Sums of squares for the gap of a qubit chain with a matrix-product ground state

On an infinite chain with the states |0⟩, |1⟩, Ω has amplitudes ⋯A(s₁)A(s₂)⋯, where
A(0) = [[2,1], [1,−1]]
A(1) = [[2,−1], [−1,2]]
In H = Σhᵢ, each h projects 3 adjacent sites on the kernel of their density matrix in Ω. Bound the bulk gap Δ.

All bounds are rounded outwards (lower ones down, upper ones up). The percentage width comes from the printed bounds, as does the percentage after “at least”, which is rounded down.

The entries of A(s₁)A(s₂)A(s₃) give the 3-site states that occur in Ω:
(1,1): 11|000⟩ + 9|001⟩ + 6|010⟩ + 6|011⟩ + 9|100⟩ + 3|101⟩ + 6|110⟩ + 14|111⟩
(1,2): 4|000⟩ − 3|001⟩ + 3|010⟩ − 3|011⟩ + 3|101⟩ + 9|110⟩ − 13|111⟩
(2,1): 4|000⟩ + 3|010⟩ + 9|011⟩ − 3|100⟩ + 3|101⟩ − 3|110⟩ − 13|111⟩
(2,2): −|000⟩ + 3|001⟩ + 6|010⟩ − 9|011⟩ + 3|100⟩ − 6|101⟩ − 9|110⟩ + 14|111⟩
They span 4 of 8 dimensions. Products of length 2 span all 2×2 matrices and 3 sites have exactly 4 zero-energy states. So on any longer stretch those differ only by their end indices, and Ω is the infinite chain's only one. The range of h is the orthogonal complement, spanned by these vectors:
4|001⟩ − |011⟩ − 4|100⟩ + |110⟩
5|001⟩ − 4|010⟩ − 2|011⟩ + 5|100⟩ − 2|110⟩ − 3|111⟩
9|000⟩ − 3|001⟩ − 7|010⟩ − 3|011⟩ + |100⟩ + |101⟩ − 4|110⟩
3|000⟩ + 3|011⟩ − 4|100⟩ − 13|101⟩ + 4|110⟩

The transfer map E(X) = ΣA(s)XA(s)ᵀ is [[8,0,0,2], [0,2,2,−3], [0,2,2,−3], [2,−3,−3,5]] on X₁₁,X₁₂,X₂₁,X₂₂. From x²(x − 7)(x − 10) = 0 its top eigenvalue is λ = 10, with left eigenvector L = [[2,−1], [−1,2]] and right R = [[2,−1], [−1,2]]. The next in modulus is 7, so the correlation length is 2.80.

One site has density matrix [[9,−6], [−6,41]]/50. A single mode Σₓe^(ikx)(Oₓ − ⟨O⟩)Ω is orthogonal to Ω, so Δ is at most its energy f/S, where f and S are the Fourier sums over all x of ⟨O₀†HOₓ⟩ and of the connected Cₓ = ⟨O₀†Oₓ⟩. Cₓ and S come from unrounded values. Leaving out each O that repeats a bound:
O | ⟨O⟩ | C₀, C₁, C₂ | f | k | S | Δ ≤
|0⟩⟨0| | 9/50 | 369/2500, 36/625, 9/625 | 0.2320 + 0.1103 cos k − 0.02535 cos 2k | 0 | 897/2500 | 0.884
|0⟩⟨1| | −3/25 | 0.806, 243/5000, 0.0729 | 1.0222 − 0.45287 cos k + 0.057024 cos 2k | 0 | 868/625 | 0.452
|1⟩⟨0| | −3/25 | 207/1250, 243/5000, 0.0729 | 0.1874 − 0.07723 cos k + 0.05389 cos 2k | 0 | 468/625 | 0.220
Optimizing a plane wave of one tensor B that replaces the A's on 1, 2, 3, 4, 5, 6 sites (4, 8, 16, 32, 64, 128 parameters, 0.06 s) gives Δ ≤ 0.0588, 0.0584, 0.0581, 0.0579, 0.0577, 0.0576 at k = 0.

Lower bounds. Let εₘ be the least nonzero level of m consecutive terms with open ends. Terms more than 2 apart commute, so their products are ≥ 0, and ‖h‖ ≤ 1. Squaring the block and adding its translates, as Knabe did, then gives Δ ≥ (mεₘ − 2²)/(m − 2), which no length below makes positive. More flexibly, a semidefinite program makes Σᵢⱼhᵢhⱼ/(m − |i − j|) − γΣhᵢ/m + Y⊗1 − 1⊗Y ≥ 0 on the block, where Y acts on the excited states of m − 1 terms, within each class of strings that they connect. Over all translates Y cancels and only distant products are missing, so H² ≥ γH and Δ ≥ γ.
m | largest matrix | εₘ ≥ | unknowns in Y | γ | seconds
3 | 32 | 0.2787 | 78 | 0.0344 | 0.02
4 | 64 | 0.1874 | 406 | 0.0401 | 0.09
5 | 128 | 0.1393 | 1830 | 0.0444 | 2
6 | 256 | 0.1115 | 7750 | 0.0480 | 80
7 | 512 | 0.0943 | – | not run | 0.2

What mattered at m = 5. Each version of that inequality is limited by a worst block state (uncertified), whose products at distance 0, 1, … add up to about the best γ, in units of its energy. With Y = 0 it has 8, 25, 34, 25, 8% of its energy on successive terms, whereas Y forces equal shares.
version | products by distance | γ
Y = 0 | 1.000, −1.077, 0.002, 0.001, ≈0 | none
no products beyond distance 2 | 1.0000, −0.9682, 0.0036 | 0.0353
full | 1.0000, −0.9622, 0.0029, 0.0022, 0.0015 | 0.0444

So 0.0480 ≤ Δ ≤ 0.0576, a width of 17% of the upper bound. The level ε₇ exceeds Δ by at least 63%. A ring of 14 sites has gap 0.0543 (uncertified).